Choosing moments to bound the energy of a six-site piece of the triangular lattice in the extended Hubbard model

The sites, with one orbital each, lie on a triangular grid:

 1   2   3
   4       5   6

The six nearest-neighbour bonds are 1–2–3, 5–6, 1–4, 2–4 and 3–5. The Hamiltonian is H = −t Σ hᵢⱼ + U Σ nᵢ↑nᵢ↓ + V Σ (nᵢ − 1)(nⱼ − 1), where hᵢⱼ = Σσ (c†ᵢσ cⱼσ + h.c.) hops along a bond. Here t = −1, U = 12 and V = 1.5 on the bonds, so energies are in units of |t|.

E₀ is the lowest energy of this finite lattice model with six electrons. Which of 12 families of constraints raise a lower bound on it most cheaply?

Bounds are rounded outwards (lower ones down, upper ones up), and in the table of candidates, shares between 1.5% and 2% are rounded down. Unless stated otherwise, gaps and percentages come from the printed numbers.

The one-electron levels are −1.775, −1 (twice), 0.186, 1.360 and 2.228, so six free electrons close a shell below a gap of 1.186, at a total of −7.55. With the interaction, the best determinant found, which breaks spin symmetry with |n↑ − n↓| up to 0.98, gives E₀ ≤ −0.9493, and a Lanczos vector of spin 0 over 400 determinants gives E₀ ≤ −1.4256. Their difference, 0.4763, serves as the correlation energy.

A ground state makes the matrix ⟨A†B⟩ positive semidefinite for A, B in any list of operators, and has ⟨A†(Σnᵢ − 6)⟩ = 0, so the least ⟨H⟩ under these conditions is a lower bound. The first list has 1, cᵢσ, nᵢ, nᵢ↑nᵢ↓, cᵢ↑cᵢ↓, the spins Sᵢ and their adjoints. Averaging over spin rotations and the symmetry (1↔4) leaves 86 unknown moments, and the bound is −7.0701. No state has the optimal moments found. They make site 5 empty, single and double with probabilities p₀ = 0.000, p₁ = 1.000 and p₂ = 0.000, for which Cauchy–Schwarz limits √(⟨h₃₅⟩² + ⟨h₅₆⟩²) to √(8p₁)(√p₀ + √p₂) = 0.00, yet they have √(0.994² + 1.701²) = 1.97.

At site 2 the equations of motion are
  [c₂↑, H] = c₁↑ + c₃↑ + c₄↑ + 12n₂↓c₂↑ + φc₂↑,
  [n₂↓c₂↑, H] = 12n₂↓c₂↑ + φn₂↓c₂↑ + (n₂↓c₁↑ − S⁻₂c₁↓ + c†₁↓c₂↑c₂↓) + (n₂↓c₃↑ − S⁻₂c₃↓ + c†₃↓c₂↑c₂↓) + (n₂↓c₄↑ − S⁻₂c₄↓ + c†₄↓c₂↑c₂↓),
where φ = 1.5(n₁ − 1) + 1.5(n₃ − 1) + 1.5(n₄ − 1) is the potential of the other sites.
They suggest some of these 12 candidates, each taken together with adjoints, spin-rotated images and i ↔ j:
- Hubbard operators: nᵢ↓cᵢ↑ on the 6 sites
- hops: Σσ c†ᵢσ cⱼσ on the 6 bonds
- singlet pairs: cᵢ↑cⱼ↓ − cᵢ↓cⱼ↑ on the 6 bonds
- spin-dressed electrons: Sᶻᵢcⱼ↑ + S⁻ᵢcⱼ↓ on the 6 bonds
- charge-dressed electrons: nᵢcⱼ↑ on the 6 bonds
- pair-dressed holes: c†ⱼ↓cᵢ↑cᵢ↓ on the 6 bonds
- spin-3/2 operators: S⁺ᵢcⱼ↓ on the 6 bonds
- spin twists: Sᵢ×Sⱼ on the 6 bonds
- distant charge dressings: nᵢcₖ↑ on the 4 pairs i, k two bonds apart
- distant hops: c†ᵢσ cₖσ′ on the 4 pairs i, k two bonds apart
- three-site operators: the spin-½ parts of c†cc, one factor per site, on the 5 connected triples
- two-site density matrices: ρ ⪰ 0 on the 6 bonds

Each round tries every candidate left. The table gives the share of the remaining gap that it closes, and in brackets the moments that it adds. Of those that close at least 2% and a third of the round's largest share, the best per added moment is kept. A row ends when its family is kept. We stop after six rounds. Figures for sets whose bounds aren't printed use unrounded values.

candidate | round 1 | round 2 | round 3 | round 4 | round 5 | round 6
Hubbard operators | 87% (32) | 62% (18) | 43% (18) | 4% (18) | 3% (18) | 8% (48)
hops | 83% (62) | 49% (53) | 62% (53) | 53% (49)
singlet pairs | 86% (37) | 53% (28) | 69% (28)
spin-dressed electrons | 0% (77) | 28% (63) | 1% (63) | 1% (63) | 9% (56) | 13% (98)
charge-dressed electrons | 85% (76) | 54% (62) | 34% (62) | 8% (62) | 8% (49) | 5% (97)
pair-dressed holes | 71% (68) | 15% (59) | 6% (59) | 0% (51) | 7% (41)
spin-3/2 operators | 0% (58) | 23% (48) | 0% (48) | 0% (48) | 0% (41) | 0% (38)
spin twists | 0% (8) | 36% (8)
distant charge dressings | 6% (43) | 0% (43) | 0% (43) | 0% (43) | <0.1% (31) | 0.4% (80)
distant hops | 5% (50) | 17% (50) | 0% (64) | 4% (58) | 1.9% (74) | 3% (66)
three-site operators | 0% (210) | 18% (210) | 0.1% (210) | 0% (191) | 0% (168) | 4% (296)
two-site density matrices | 73% (14)

round | added | moments | largest block | seconds for the kept set | E₀ ≥ | gap/correlation energy
1 | two-site density matrices | 100 | 10 | 0.09 | −2.9763 | 326%
2 | spin twists | 108 | 10 | 0.09 | −2.4135 | 207%
3 | singlet pairs | 136 | 10 | 0.09 | −1.7318 | 64%
4 | hops | 185 | 19 | 0.1 | −1.5690 | 30%
5 | pair-dressed holes | 226 | 19 | 0.1 | −1.5589 | 28%
6 | Hubbard operators | 274 | 19 | 0.1 | −1.5483 | 26%

The spin twists work together with the two-site density matrices: they raise the bound by under 0.001 in round 1, but by 0.5628 in round 2. Once the two-site density matrices are in, the gain from Hubbard operators falls from 4.883 to 0.967. Leaving one family out of the final set multiplies its gap by 1.60 (two-site density matrices), 3.0 (spin twists), 1.39 (singlet pairs), 2.4 (hops), 1.14 (pair-dressed holes) and 1.09 (Hubbard operators).

Here are some uncertified moments of the optima found, beside the symmetry-averaged trial state's.

moment | round 1 | round 2 | round 6 | trial state
⟨n₁⟩ | 1.000 | 1.000 | 1.001 | 1.004
⟨n₂⟩ | 1.000 | 1.000 | 0.997 | 0.992
⟨n₃⟩ | 1.000 | 1.000 | 0.998 | 0.999
⟨n₅⟩ | 1.000 | 1.000 | 1.002 | 1.000
⟨n₁↑n₁↓⟩ | 0.043 | 0.036 | 0.024 | 0.023
⟨n₂↑n₂↓⟩ | 0.043 | 0.036 | 0.024 | 0.020
⟨n₃↑n₃↓⟩ | 0.043 | 0.036 | 0.023 | 0.023
⟨n₅↑n₅↓⟩ | 0.043 | 0.036 | 0.027 | 0.023
⟨n₆↑n₆↓⟩ | 0.031 | 0.027 | 0.017 | 0.015
⟨h₁₂⟩ | −0.669 | −0.526 | −0.346 | −0.185
⟨h₁₄⟩ | −0.908 | −0.899 | −0.599 | −0.713
⟨h₂₃⟩ | −1.125 | −0.876 | −0.592 | −0.663
⟨h₃₅⟩ | −1.110 | −0.837 | −0.501 | −0.351
⟨h₅₆⟩ | −0.962 | −0.820 | −0.627 | −0.664

The mean occupations per one-electron orbital, each rounded on its own, are:

level | round 1 | round 2 | round 6 | trial state
−1.775 | 1.812 | 1.660 | 1.434 | 1.397
−1.000 | 1.530 | 1.428 | 1.298 | 1.282
0.186 | 0.719 | 0.803 | 0.842 | 0.831
1.360 | 0.246 | 0.402 | 0.620 | 0.647
2.228 | 0.163 | 0.279 | 0.508 | 0.560

With the multipliers checked in interval arithmetic, the families kept give −1.5483 ≤ E₀ ≤ −1.4256. For other values of V, here is the bracket with the first list and Hubbard operators, and the share of it that one more family closes.

V | 0 | 3 | 6 | 12
E₀ ≤ | −1.259 | −1.640 | −2.336 | −14.723
E₀ ≥ | −1.844 | −2.677 | −4.633 | −18.901
hops | 4% | 32% | 50% | 25%
singlet pairs | 24% | 17% | 7% | 3%
spin-dressed electrons | 79% | 55% | 24% | 3%
charge-dressed electrons | 21% | 48% | 64% | 34%
pair-dressed holes | 12% | 11% | 2% | 6%
spin-3/2 operators | 0% | 0% | 0% | 0%
spin twists | 0% | 0% | 0% | 0%
distant charge dressings | 0.2% | 28% | 52% | 22%
distant hops | 0% | 0.1% | 2% | 6%
three-site operators | 9% | 9% | 2% | 5%
two-site density matrices | 24% | 22% | 21% | 48%